A one-particle bond with moving nuclei: masses 60, 12 and 1 and charges 2/3, 2/3 and −1

In the 3D continuum (ħ = 1), three particles with masses 60, 12 and 1 and charges 2/3, 2/3 and −1 have
H = p₁²/120 + p₂²/24 + p₃²/2 + 4/(9r₁₂) − 2/(3r₁₃) − 2/(3r₂₃).
E is the bottom of the spectrum at zero total momentum.

Final and intermediate bounds are rounded outwards (lower ones down, upper ones up) unless uncertified, with their coefficients and those of P rounded in the safe direction. Gaps come from the printed bounds.

1. Trial states. Any state's mean energy bounds E from above. With R = r₁₂, take ψ² = Rⁿ exp(−r₁₃ − r₂₃ − (b − 1)R). Integrating out particle 3 leaves R the weight (3 + 3R + R²)Rⁿ⁺²e^(−bR), and a factor 1/r₁₃ replaces the bracket by 3 + 3R. Below, the integrals are in units of n!/bⁿ⁺¹. By parts, ψ = e^(−F) has ⟨pᵢ²⟩ = ⟨∇ᵢ²F⟩/2. With ⟨1/r₂₃⟩ = ⟨1/r₁₃⟩, that gives ⟨p₃²⟩ = ⟨1/r₁₃⟩ and ⟨p₁²⟩ = ⟨p₂²⟩ = ⟨2/r₁₃ + 2(b − 1)/R − n/R²⟩/4. The kinetic energy is T = 0.525⟨1/r₁₃⟩ + (2(b − 1)⟨1/R⟩ − n⟨1/R²⟩)/80, and the net attraction is V = (4/3)⟨1/r₁₃⟩ − (4/9)⟨1/R⟩. The best dilation gives −V²/(4T). A scan up to n = 24 suggests the last of these:
n = 0, b = 1.4: the norm is 6/1.4² + 18/1.4³ + 24/1.4⁴ ≈ 15.86839, and ⟨1/r₁₃⟩ ≈ (6/1.4² + 18/1.4³)/15.86839 ≈ 0.606299 and ⟨1/R⟩ ≈ (3/1.4 + 6/1.4² + 6/1.4³)/15.86839 ≈ 0.465748.
So T ≤ 0.32297, V ≥ 0.60139 and E ≤ −0.60139²/(4·0.32297) ≤ −0.2799.
n = 1, b = 1.9: the norm is 18/1.9² + 72/1.9³ + 120/1.9⁴ ≈ 24.69134, and ⟨1/r₁₃⟩ ≈ (18/1.9² + 72/1.9³)/24.69134 ≈ 0.627074, ⟨1/R⟩ ≈ (6/1.9 + 18/1.9² + 24/1.9³)/24.69134 ≈ 0.471546 and ⟨1/R²⟩ ≈ (3 + 6/1.9 + 6/1.9²)/24.69134 ≈ 0.316708.
So T ≤ 0.33587, V ≥ 0.62652 and E ≤ −0.62652²/(4·0.33587) ≤ −0.2921.
n = 5, b = 3.7: the norm is 126/3.7² + 1008/3.7³ + 3024/3.7⁴ ≈ 45.23912, and ⟨1/r₁₃⟩ ≈ (126/3.7² + 1008/3.7³)/45.23912 ≈ 0.64333, ⟨1/R⟩ ≈ (18/3.7 + 126/3.7² + 336/3.7³)/45.23912 ≈ 0.45761 and ⟨1/R²⟩ ≈ (3 + 18/3.7 + 42/3.7²)/45.23912 ≈ 0.24167.
So T ≤ 0.35354, V ≥ 0.65439 and E ≤ −0.65439²/(4·0.35354) ≤ −0.3028.

2. Fixed nuclei, from below. Dropping p₁² and p₂² can only lower E (Brattsev and Epstein). With r₁ and r₂ for r₁₃ and r₂₃, in units of length 3/2, and since 2/3 > 0.666, E is at least 4/9 times the least value of ε + 0.666/R, where ε is the lowest level of h = −∇²/2 − 1/r₁ − 1/r₂ with centres R apart. Put ξ = (r₁ + r₂)/R, η = (r₂ − r₁)/R, x = η² and ψ = (ξ + c)^σ·e^(−pξ)P(x), with σ = 2R/(2p) − 1. Then hψ/ψ + 2p²/R² = (GP/P − f)/(2r₁r₂), where y = 1/(ξ + c),
f = σ[2pc + σ + 1 − 2(p(c² − 1) + cσ)y + (σ − 1)(c² − 1)y²] and GP = (1 − x)(p²P − 2P′ − 4xP″) + 4xP′.
By Barta's inequality, P > 0 and GP ≥ P·max f prove that h is at least −2p²/R². P comes from the power series, and a polynomial is nonnegative on [0, 1] if its coefficients' running sums are.
R = 1, p = 0.856: σ = 2/1.712 − 1 ≈ 0.16822, and c = 0.92 gives f ≤ 0.4615 − 0.0078y + 0.0215y² ≤ 0.4633 for 0 < y ≤ 1/1.92. P = 1 + 0.134x has GP − 0.4633P = 0.001436 + 0.107368424x − 0.098186624x² ≥ 0. So R²ε ≥ −1.465472.
R = 1.8, p = 1.37: σ = 3.6/2.74 − 1 ≈ 0.31387, and c = 0.9 gives f ≤ 1.187 − 0.013y + 0.041y² ≤ 1.192 for 0 < y ≤ 1/1.9. P = 1 + 0.3424x + 0.0343x² has GP − 1.192P = 0.0001 + 0.00040976x + 0.06684151x² − 0.06437767x³ ≥ 0. So R²ε ≥ −3.7538.
R = 4.1, p = 2.58: σ = 8.2/5.16 − 1 ≈ 0.58915, and c = 0.896 gives f ≤ 3.661 − 0.022y + 0.048y² ≤ 3.663 for 0 < y ≤ 1/1.896. P = 1 + 1.49x + 0.56x² + 0.09x³ has GP − 3.663P = 0.0134 + 0.023766x + 0.258268x² + 0.321822x³ − 0.599076x⁴ ≥ 0. So R²ε ≥ −13.3128.

3. Between those distances. R²ε is concave, since in units of R the operator R²h is linear in R. So it lies above its chords, and for U = ε + 0.666/R:
R ≤ 0.58: the united atom gives R²ε ≥ −2R², and U ≥ −0.852.
0.58 to 1: R²ε ≥ 0.422 − 1.888R, so U ≥ 0.422/R² − 1.222/R ≥ −0.885, with the minimum at R ≈ 0.691.
1 to 1.8: R²ε ≥ 1.395 − 2.861R, so U ≥ 1.395/R² − 2.195/R ≥ −0.864, with the minimum at R ≈ 1.27.
1.8 to 4.1: R²ε ≥ 3.728 − 4.157R, so U ≥ 3.728/R² − 3.491/R ≥ −0.818, with the minimum at R ≈ 2.14.
R ≥ 4.1: ε rises with R (Lieb and Simon), so U ≥ −13.3128/4.1² ≥ −0.792.
So E ≥ −(4/9)·0.885 = −59/150 ≥ −0.3934.

Result: −0.3934 ≤ E ≤ −0.3028. The gap is 29.9% of the trial state's total binding, 0.3028. The continuum starts with the atom of particles 1 and 3, at −(60/61)·(2/3)²/2 = −40/183. So the system is bound by at least 0.0842, against 0.0613 from n = 0. The exact fixed-nucleus curve, which guided each R and p, would give −0.360 as the lower bound (uncertified).

Second case. Three particles with masses 60, 12 and 1 and charges 0.8, 0.8 and −1 have
H = p₁²/120 + p₂²/24 + p₃²/2 + 0.64/r₁₂ − 0.8/r₁₃ − 0.8/r₂₃.

1. Trial states. The kinetic energy is T = 0.525⟨1/r₁₃⟩ + (2(b − 1)⟨1/R⟩ − n⟨1/R²⟩)/80, and the net attraction is V = 1.6⟨1/r₁₃⟩ − 0.64⟨1/R⟩. The best dilation gives −V²/(4T). A scan up to n = 24 suggests the last of these:
n = 0, b = 1.25: the norm is 6/1.25² + 18/1.25³ + 24/1.25⁴ = 22.8864, and ⟨1/r₁₃⟩ ≈ (6/1.25² + 18/1.25³)/22.8864 ≈ 0.57047 and ⟨1/R⟩ ≈ (3/1.25 + 6/1.25² + 6/1.25³)/22.8864 ≈ 0.40688.
So T ≤ 0.30204, V ≥ 0.65234 and E ≤ −0.65234²/(4·0.30204) ≤ −0.3522.
n = 2, b = 2.1: the norm is 36/2.1² + 180/2.1³ + 360/2.1⁴ ≈ 46.11042, and ⟨1/r₁₃⟩ ≈ (36/2.1² + 180/2.1³)/46.11042 ≈ 0.598555, ⟨1/R⟩ ≈ (9/2.1 + 36/2.1² + 60/2.1³)/46.11042 ≈ 0.410488 and ⟨1/R²⟩ ≈ (3 + 9/2.1 + 12/2.1²)/46.11042 ≈ 0.217018.
So T ≤ 0.32011, V ≥ 0.69497 and E ≤ −0.69497²/(4·0.32011) ≤ −0.3772.
n = 6, b = 3.7: the norm is 168/3.7² + 1512/3.7³ + 5040/3.7⁴ ≈ 69.01392, and ⟨1/r₁₃⟩ ≈ (168/3.7² + 1512/3.7³)/69.01392 ≈ 0.610339, ⟨1/R⟩ ≈ (21/3.7 + 168/3.7² + 504/3.7³)/69.01392 ≈ 0.404229 and ⟨1/R²⟩ ≈ (3 + 21/3.7 + 56/3.7²)/69.01392 ≈ 0.184981.
So T ≤ 0.33384, V ≥ 0.71783 and E ≤ −0.71783²/(4·0.33384) ≤ −0.3858.

2. Fixed nuclei, from below. With r₁ and r₂ for r₁₃ and r₂₃, in units of length 5/4, E is at least 0.64 times the least value of ε + 0.8/R, where ε is the lowest level of h = −∇²/2 − 1/r₁ − 1/r₂ with centres R apart.
R = 1.1, p = 0.928: σ = 2.2/1.856 − 1 ≈ 0.18534, and c = 0.92 gives f ≤ 0.5362 − 0.0103y + 0.0232y² ≤ 0.5372 for 0 < y ≤ 1/1.92. P = 1 + 0.16x has GP − 0.5372P = 0.003984 + 0.15065344x − 0.13778944x² ≥ 0. So R²ε ≥ −1.722368.
R = 2.5, p = 1.77: σ = 5/3.54 − 1 ≈ 0.41243, and c = 0.9 gives f ≤ 1.897 − 0.028y + 0.047y² ≤ 1.897 for 0 < y ≤ 1/1.9. P = 1 + 0.617x + 0.111x² has GP − 1.897P = 0.0019 − 0.0003497x + 0.4241856x² − 0.3477519x³ ≥ 0. So R²ε ≥ −6.2658.
R = 4.7, p = 2.88: σ = 9.4/5.76 − 1 ≈ 0.63194, and c = 0.9 gives f ≤ 4.308 − 0.027y + 0.045y² ≤ 4.308 for 0 < y ≤ 1/1.9. P = 1 + 1.99x + 0.96x² + 0.21x³ has GP − 4.308P = 0.0064 + 0.058536x + 0.221088x² + 1.69452x³ − 1.741824x⁴ ≥ 0. So R²ε ≥ −16.5888.

3. Between those distances. R²ε is concave, since in units of R the operator R²h is linear in R. So it lies above its chords, and for U = ε + 0.8/R:
R ≤ 0.64: the united atom gives R²ε ≥ −2R², and U ≥ −0.75.
0.64 to 1.1: R²ε ≥ 0.437 − 1.964R, so U ≥ 0.437/R² − 1.164/R ≥ −0.776, with the minimum at R ≈ 0.751.
1.1 to 2.5: R²ε ≥ 1.848 − 3.246R, so U ≥ 1.848/R² − 2.446/R ≥ −0.810, with the minimum at R ≈ 1.51.
2.5 to 4.7: R²ε ≥ 5.466 − 4.693R, so U ≥ 5.466/R² − 3.893/R ≥ −0.694, with the minimum at R ≈ 2.81.
R ≥ 4.7: ε rises with R (Lieb and Simon), so U ≥ −16.5888/4.7² ≥ −0.751.
So E ≥ −0.64·0.810 = −0.5184.

Result: −0.5184 ≤ E ≤ −0.3858. The gap is 34.4% of the trial state's total binding, 0.3858. The continuum starts with the atom of particles 1 and 3, at −(60/61)·0.8²/2 = −96/305. So the system is bound by at least 0.0710, against 0.0374 from n = 0. The exact fixed-nucleus curve would give −0.458 as the lower bound (uncertified).